Barta's bound for the XXZ model on an 8-site fragment of the square lattice

For 8 spins 1/2, H = Σ (SᵢˣSⱼˣ + SᵢʸSⱼʸ + 2 SᵢᶻSⱼᶻ) over 9 bonds: 1–2, 2–3, 2–4, 3–5, 4–5, 5–6, 5–7, 6–8, 7–8. Bound the lowest energy E with total Sᶻ = 1, and the step from E to the lowest energy with Sᶻ = 2.

Bounds are rounded outwards (lower ones down, upper ones up) unless marked “about”, and the stars' minima are rounded down. Errors and the step's range come from the printed bounds.

Rotating the sublattice {2,5,8} by π about z (Marshall) makes every exchange element −1/2, so E ≥ min Hψ/ψ for any ψ > 0 on the 56 configurations with 3 spins down. If a counts antiparallel bonds, ψ = 1 has Hψ/ψ = 4.5 − 1.5a. As a is at most 9 and averages 9×2×3×5/(8×7) = 135/28, −9 ≤ E ≤ −2.732.

Take ψ = tᵃ with t = 1.56. Exchanging an antiparallel bond's spins adds −½t^(the change in a) to the diagonal energy. The worst configuration at each a:
a | configurations | down spins of the worst | Hψ/ψ
9 | 1 | {2,5,8} | −4.5 − ½(3t⁻² + 2t⁻³ + 4t⁻⁴) ≥ −5.718
7 | 4 | {2,5,6} | −2.5 − ½(t² + 1 + 3t⁻² + 2t⁻³) ≥ −5.097
6 | 8 | {3,5,8} | −1.5 − ½(t³ + 1 + 4t⁻²) ≥ −4.721
5 | 22 | {2,3,8} | −0.5 − ½(t⁴ + t + 3) ≥ −5.742
4 | 15 | {3,5,6} | 0.5 − ½(t³ + 3t²) ≥ −5.049
3 | 3 | {1,6,8} | 1.5 − ½(t⁴ + 2t²) ≥ −3.895
2 | 3 | {1,2,3} | 2.5 − ½(t⁴ + t³) ≥ −2.360
So E ≥ −5.742. Raising t worsens the row a = 5, and lowering it a = 9. Numerically, those values of a hold 6.4% and 73% of the true state's weight.

For comparison, a star of d bonds with Sᶻ = m has its lowest level at −Δ/4 − ½√((d+1)²/4 + (Δ² − 1)m²) if |m| ≤ (d − 1)/2, where Δ = 2 is the zz coupling. Its polarized states, at Δd/4, lie higher. H is the sum of the stars of 2, 3 and 4 bonds around {2,5,8}, with the minima −0.5 − ½√(1.5² + 3×0.5²), −0.5 − ½√(2² + 3×1²) and −0.5 − ½√(2.5² + 3×1.5²), so E ≥ −1.367 − 1.823 − 2.303 = −5.493.

The eigenvector certifies −5.28252 ≤ E ≤ −5.28251. Barta's and Rayleigh's bounds, each optimized, with parameters counted after symmetry and errors relative to that upper end:
  tᵃ (1 parameter): −5.723 (8.3%) and −5.035 (4.7%)
  a factor per bond and site (10 parameters): −5.326 (0.82%) and −5.230 (0.99%)
  + pairs at distance 2 (15 parameters): −5.297 (0.27%) and −5.28234 (0.0032%)
  + all pairs (16 parameters): −5.296 (0.26%) and −5.28234 (0.0032%)
Rayleigh's best t is about 2.113, and at its unrounded value Barta's bound is about −13.3.

With 2 spins down, such functions give [−3.1429, −3.14289]. So by them alone the step lies between −3.1429 + 5.28234 = 2.13944 and −3.14289 + 5.296 = 2.15311. That sector's eigenvector certifies [−3.14290, −3.14289], and the two eigenvectors narrow the difference to [2.13961, 2.13963].